Bounds on the charge gap of oxamide in the extended Hubbard model

The molecule is C₂H₄N₂O₂, with the SMILES NC(=O)C(N)=O. Its six heavy atoms, numbered in that order, have one π orbital each, and the five bonds are 1–2–3, 4–5, 2–4 and 4–6. The Hamiltonian is H = −t Σ hᵢⱼ + Σ εᵢnᵢ + U Σ nᵢ↑nᵢ↓ + V Σ (nᵢ − zᵢ)(nⱼ − zⱼ), where hᵢⱼ = Σσ (c†ᵢσ cⱼσ + h.c.) hops along a bond. Here t = 1, U = 8 and V = 1 on the bonds, so energies are in units of t. The site energy εᵢ is −5.5 on nitrogens 1 and 5, −1 on oxygens 3 and 6, and 0 elsewhere. The core charge zᵢ is 2 on atoms 1 and 5, and 1 elsewhere.

E(N) is the lowest energy of this finite lattice model with N π electrons and any spin. We bound Δ = E(9) + E(7) − 2E(8), the model's ionization energy less its electron affinity.

Bounds are rounded outwards (lower ones down, upper ones up). Differences and percentages come from the printed numbers.

The Hückel levels are −5.7217, −5.6553, −1.8716, −1.3811, 0.0934 and 1.5364, so eight free electrons close a shell below a gap of 1.4745. Atom by atom, the frontier orbitals are (0.06, −0.25, −0.66, 0.25, −0.06, 0.66) at −1.3811 and (0.09, −0.52, 0.47, −0.52, 0.09, 0.47) at 0.0934. The interaction alone is least for occupations such as 121111, 211211 and 212211, with 7, 8 and 9 electrons.

energy | N = 7 | N = 8 | N = 9 | second difference
free electrons | −27.8783 | −29.2594 | −29.1660 | 1.4745
least interaction energy | 7 | 15 | 23 | 0
best determinant found (upper bounds) | −12.028 | −9.283 | −2.566 | 3.972
numerical eigenvector (upper bounds) | −12.612 | −9.720 | −3.128 | 3.700

The numerical eigenvectors have spins 1/2, 0 and 1/2. To prove Δ > 0, lower bounds on E(7) and E(9) must add up to more than 2×(−9.720) = −19.440. For each N we minimize ⟨H⟩ over moments for which ⟨A†B⟩ is a positive semidefinite matrix and ⟨A†(Σnᵢ − N)⟩ = 0, averaging over the symmetry (1↔5, 2↔4, 3↔6), and verify the dual solution in interval arithmetic. For N = 7 and 9 every multiplet has a member with total Sᶻ = ½, so that is fixed too. Operators that lead to an impossible sector are set to annihilate the state. Rung 0 draws A and B from 1, cᵢσ, nᵢ, nᵢ↑nᵢ↓, cᵢ↑cᵢ↓ and the spins Sᵢ, and each later rung adds a family, all together with adjoints, spin-rotated images and i ↔ j.

rung | added | most moments | seconds | E(7) ≥ | E(8) ≥ | E(9) ≥ | Δ ≥ | Δ ≤
0 | – | 117 | 0.3 | −16.426 | −12.875 | −5.346 | −2.332 | 10.010
1 | nᵢ↓cᵢ↑ on the 6 atoms | 165 | 0.2 | −13.837 | −10.355 | −4.183 | 1.420 | 4.970
2 | c†c and cc on all 15 pairs (the D, Q and G conditions) | 615 | 5.4 | −12.903 | −9.788 | −3.158 | 3.379 | 3.836
3 | Sᶻᵢcⱼ↑ + S⁻ᵢcⱼ↓ on the 5 bonds | 693 | 6.2 | −12.834 | −9.751 | −3.158 | 3.448 | 3.762
4 | nᵢcⱼ↑ on the 5 bonds | 821 | 7.4 | −12.752 | −9.743 | −3.142 | 3.546 | 3.746
5 | c†ⱼ↓cᵢ↑cᵢ↓ on the 5 bonds | 975 | 9.0 | −12.713 | −9.736 | −3.135 | 3.592 | 3.732
6 | Sᶻᵢcₖ↑ + S⁻ᵢcₖ↓ on the 6 pairs i, k two bonds apart | 1253 | 16 | −12.686 | −9.728 | −3.133 | 3.621 | 3.716
7 | the spin-½ parts of c†cc, one factor per atom, on the 6 connected triples | 2057 | 66 | −12.644 | −9.722 | −3.129 | 3.667 | 3.704

Rung 1 is the first to prove Δ > 0. By the last, eight electrons are favoured over both 7 and 9 for every chemical potential between −9.720 + 12.644 = 2.924 and −3.129 + 9.720 = 6.591. From rung 2 on, the interaction provably widens the free gap of 1.4745. Rung 2 shows that the determinants' 3.972 is too high. The last brackets on the three energies are 0.032, 0.002 and 0.001 wide, which makes that on Δ 0.037 wide, or 1.0% of the trial states' |Δ|.

Rung 7 gives these bounds when it is told less about the sector.

rung 7 with | E(7) ≥ | E(8) ≥ | E(9) ≥ | Δ ≥ | Δ ≤
no condition on Sᶻ | −12.661 | −9.722 | −3.133 | 3.646 | 3.704
only ⟨Σnᵢ⟩ = N | −12.663 | −9.722 | −3.136 | 3.641 | 3.704

These are some of the last rung's uncertified moments, with the symmetry-averaged trial states' in brackets.

moment | N = 7 | N = 8 | N = 9
⟨n₁⟩ | 1.572 (1.578) | 1.950 (1.950) | 1.972 (1.972)
⟨n₂⟩ | 0.926 (0.921) | 1.016 (1.016) | 1.177 (1.177)
⟨n₃⟩ | 1.002 (1.001) | 1.034 (1.034) | 1.350 (1.350)
Σ⟨nᵢ↑nᵢ↓⟩ | 1.334 (1.342) | 2.160 (2.160) | 3.110 (3.110)

For other values of V rung 7 gives:

V | E(7) | E(8) | E(9) | Δ ≥ | trial Δ | Δ ≤
0 | [−12.466, −12.441] | [−9.516, −9.514] | [−2.988, −2.987] | 3.574 | 3.600 | 3.604
2 | [−12.923, −12.862] | [−9.992, −9.988] | [−3.339, −3.338] | 3.714 | 3.776 | 3.784
4 | [−14.540, −13.962] | [−10.995, −10.980] | [−4.234, −4.226] | 3.186 | 3.772 | 3.802
8 | [−27.150, −27.138] | [−20.215, −20.187] | [−9.862, −9.861] | 3.362 | 3.375 | 3.431